Moments of a positive wave function for a sextic potential in three dimensions

(a) A particle in three dimensions has H = −∇² + V with V = r⁶ + 2r⁴ + r² (ħ²/2m = 1). E₀ is its lowest energy with angular momentum ℓ = 2. Enclose E₀ by the method of Handy and Bessis, with no trial state.
(b) As in (a), with ℓ = 3.

Bounds are rounded outwards (lower ones down, upper ones up). Gaps and percentages come from the rounded numbers as printed.

(a) Writing ψ = r²Yf(r), with Y a spherical harmonic, makes f a radial function in 7 dimensions, with ∇²f = f″ + 6f′/r and weight r⁶.

The lowest eigenfunction f is positive, so μₙ = (r²ⁿ e^(−r⁴/4 − r²/2), f) are moments of a positive measure; set μ₀ = 1. Moving H onto the test function gives Eμₙ = (H(r²ⁿ e^(−r⁴/4 − r²/2)), f), which fixes each next moment.

Eμ₀ = 7μ₀ + 9μ₁ gives μ₁ = (E − 7)/9. Now μ₁ ≥ 0, that is E ≥ 7.

Eμ₁ = −14μ₀ + 11μ₁ + 13μ₂ gives μ₂ = (E² − 18E + 203)/117. By Cauchy–Schwarz, μ₀μ₂ − μ₁² ≥ 0, that is −2E² + 10E + 595 ≥ 0. Its real zeros are near −14.9 and 19.928. It is negative for E ≥ 20, so E₀ < 20.

Eμ₂ = −36μ₁ + 15μ₂ + 17μ₃ gives μ₃ = (E³ − 33E² + 941E − 6321)/1989. By Cauchy–Schwarz, μ₁μ₃ − μ₂² ≥ 0, that is −2E⁴ + 46E³ + 1413E² − 21784E − 62671 ≥ 0. Its real zeros are near −23.7, −2.51, 15.696 and 33.6. It is negative on [7, 15.6], so E₀ > 15.6.

So 15.6 ≤ E₀ ≤ 20.0, a gap of 25% of the height above the bottom of the well. Numerically (uncertified) E₀ ≈ 17.61. On the same scale the lower bounds 7.0 and 15.6 miss it by 60% and 11%, and the upper by 14%.

(b) Writing ψ = r³Yf(r), with Y a spherical harmonic, makes f a radial function in 9 dimensions, with ∇²f = f″ + 8f′/r and weight r⁸.

Eμ₀ = 9μ₀ + 11μ₁ gives μ₁ = (E − 9)/11. Now μ₁ ≥ 0, that is E ≥ 9.

Eμ₁ = −18μ₀ + 13μ₁ + 15μ₂ gives μ₂ = (E² − 22E + 315)/165. By Cauchy–Schwarz, μ₀μ₂ − μ₁² ≥ 0, that is −2E² + 14E + 1125 ≥ 0. Its real zeros are near −20.5 and 27.474. It is negative for E ≥ 27.5, so E₀ < 27.5.

Eμ₂ = −44μ₁ + 17μ₂ + 19μ₃ gives μ₃ = (E³ − 39E² + 1349E − 11295)/3135. By Cauchy–Schwarz, μ₁μ₃ − μ₂² ≥ 0, that is −2E⁴ + 58E³ + 2167E² − 44100E − 180225 ≥ 0. Its real zeros are near −29.5, −3.54, 21.050 and 41.0. It is negative on [9, 21], so E₀ > 21.

So 21.0 ≤ E₀ ≤ 27.5, a gap of 27% of the height above the bottom of the well. Numerically (uncertified) E₀ ≈ 24.37. On the same scale the lower bounds 9.0 and 21.0 miss it by 63% and 14%, and the upper by 13%.